Temple's inequality by Wick ordering in two dimensions

(a) A particle in two dimensions has H = −∇² + V with V = x⁴ + y⁴/5 + x² − xy/5 (ħ²/2m = 1). E₀ is its lowest energy. Enclose E₀ from the mean and variance of H in a Gaussian.
(b) As in (a), with V = x⁴ + y⁴/5 + x² − xy/5 + y².
(c) As in (a), with V = x⁴ + y⁴/5 + x² − xy/5 + 4y².

Bounds are rounded outwards (lower ones down, upper ones up), and energy variances are rounded up. Gaps and percentages come from the rounded numbers as printed.

(a) The ground state is unchanged by every reversal of coordinates that keeps V; let E₁ be the next such level. With V₀ = x² + y²,
  V − V₀ = (x² − y²/6)² + (31/180)(y² − 90/31)² + (1/3)(xy − 3/10)² − 4593/3100
V₀'s first such excited state is the one that grows as x² times its Gaussian, at 1 + 1 + 2 + 2 = 6, so E₁ ≥ 6 − 4593/3100 > 9/2 = ρ. If E₁ ≥ ρ, then (H − E₀)(H − ρ) ≥ 0, so a state of mean energy η < ρ and variance σ² gives Temple's bounds η − σ²/(ρ − η) ≤ E₀ ≤ η.

If a Gaussian φ² gives x the variance α, the Wick powers :x²: = x² − α, :x³: = x³ − 3αx and :x⁴: = x⁴ − 6αx² + 3α² are orthogonal, with ⟨(:xⁿ:)²⟩ = n!αⁿ. Mixed powers are their products. In them, the constant term of Hφ/φ is η and the rest gives σ².

Take φ = e^(−x² − y²/2), with variances (1/4, 1/2). Then
  Hφ/φ = x⁴ + y⁴/5 − 3x² − xy/5 − y² + 3
    = :x⁴: + (1/5):y⁴: − (3/2):x²: − (1/5):xy: − (2/5):y²: + 167/80
  σ² = (3/32) + (1/5)²(3/2) + (3/2)²(1/8) + (1/5)²(1/8) + (2/5)²(1/2) ≤ 0.52
with 54% of that from :x²:. So η = 167/80 and E₀ ≥ 167/80 − 0.52/(9/2 − 167/80) = 28903/15440 > 1.871.

Take φ = e^(−5x²/6 − y²/2), with variances (3/10, 1/2). Then
  Hφ/φ = x⁴ + y⁴/5 − 16x²/9 − xy/5 − y² + 8/3
    = :x⁴: + (1/5):y⁴: + (1/45):x²: − (1/5):xy: − (2/5):y²: + 154/75
  σ² = (243/1250) + (1/5)²(3/2) + (1/45)²(9/50) + (1/5)²(3/20) + (2/5)²(1/2) ≤ 0.341
with 57% of that from :x⁴:. So η = 154/75 and E₀ ≥ 154/75 − 0.341/(9/2 − 154/75) > 1.913.

So 1.913 ≤ E₀ ≤ 2.054, a gap of 7.0% of the zero-point energy (2.01). Numerically (uncertified) E₀ ≈ 2.0109. On the same scale the lower bounds 1.871 and 1.913 miss it by 7.0% and 4.9%, and the upper bounds 2.088 and 2.054 by 3.8% and 2.1%.

(b) With V₀ = 16x²/9 + 16y²/9,
  V − V₀ = (x² − 22/45)² + (1/5)(y² − 22/9)² + (1/5)(x − y/2)² + 3y²/20 − 968/675
V₀'s first such excited state is the one that grows as x² times its Gaussian, at 4/3 + 4/3 + 8/3 + 8/3 = 8, so E₁ ≥ 8 − 968/675 > 13/2 = ρ.

Take φ = e^(−x² − y²/2), with variances (1/4, 1/2). Then
  Hφ/φ = x⁴ + y⁴/5 − 3x² − xy/5 + 3
    = :x⁴: + (1/5):y⁴: − (3/2):x²: − (1/5):xy: + (3/5):y²: + 207/80
  σ² = (3/32) + (1/5)²(3/2) + (3/2)²(1/8) + (1/5)²(1/8) + (3/5)²(1/2) ≤ 0.62
with 45% of that from :x²:. So η = 207/80 and E₀ ≥ 207/80 − 0.62/(13/2 − 207/80) = 60823/25040 > 2.429.

Take φ = e^(−5x²/6 − 2y²/3), with variances (3/10, 3/8). Then
  Hφ/φ = x⁴ + y⁴/5 − 16x²/9 − xy/5 − 7y²/9 + 3
    = :x⁴: + (1/5):y⁴: + (1/45):x²: − (1/5):xy: − (59/180):y²: + 4047/1600
  σ² = (243/1250) + (1/5)²(243/512) + (1/45)²(9/50) + (1/5)²(9/80) + (59/180)²(9/32) ≤ 0.249
with 78% of that from :x⁴:. So η = 4047/1600 and E₀ ≥ 4047/1600 − 0.249/(13/2 − 4047/1600) > 2.466.

So 2.466 ≤ E₀ ≤ 2.530, a gap of 2.6% of the zero-point energy. Numerically (uncertified) E₀ ≈ 2.5098. On the same scale the lower bounds 2.429 and 2.466 miss it by 3.2% and 1.7%, and the upper bounds 2.588 and 2.530 by 3.1% and 0.80%.

(c) With V₀ = 4x² + 4y²,
  V − V₀ = (x² − y²/6 − 3/2)² + (31/180)(y² − 45/31)² + (1/3)(xy − 3/10)² − 8193/3100
V₀'s first such excited state is the one that grows as x² times its Gaussian, at 2 + 2 + 4 + 4 = 12, so E₁ ≥ 12 − 8193/3100 > 93/10 = ρ.

Take φ = e^(−x² − y²), with variances (1/4, 1/4). Then
  Hφ/φ = x⁴ + y⁴/5 − 3x² − xy/5 + 4
    = :x⁴: + (1/5):y⁴: − (3/2):x²: − (1/5):xy: + (3/10):y²: + 139/40
  σ² = (3/32) + (1/5)²(3/32) + (3/2)²(1/8) + (1/5)²(1/16) + (3/10)²(1/8) ≤ 0.393
with 72% of that from :x²:. So η = 139/40 and E₀ ≥ 139/40 − 0.393/(93/10 − 139/40) > 3.407.

Take φ = e^(−5x²/6 − y²), with variances (3/10, 1/4). Then
  Hφ/φ = x⁴ + y⁴/5 − 16x²/9 − xy/5 + 11/3
    = :x⁴: + (1/5):y⁴: + (1/45):x²: − (1/5):xy: + (3/10):y²: + 4129/1200
  σ² = (243/1250) + (1/5)²(3/32) + (1/45)²(9/50) + (1/5)²(3/40) + (3/10)²(1/8) ≤ 0.213
with 91% of that from :x⁴:. So η = 4129/1200 and E₀ ≥ 4129/1200 − 0.213/(93/10 − 4129/1200) > 3.404.

So 3.407 ≤ E₀ ≤ 3.441, a gap of 0.99% of the zero-point energy. Numerically (uncertified) E₀ ≈ 3.4280. On the same scale the lower bounds 3.407 and 3.404 miss it by 0.61% and 0.70%, and the upper bounds 3.475 and 3.441 by 1.4% and 0.38%.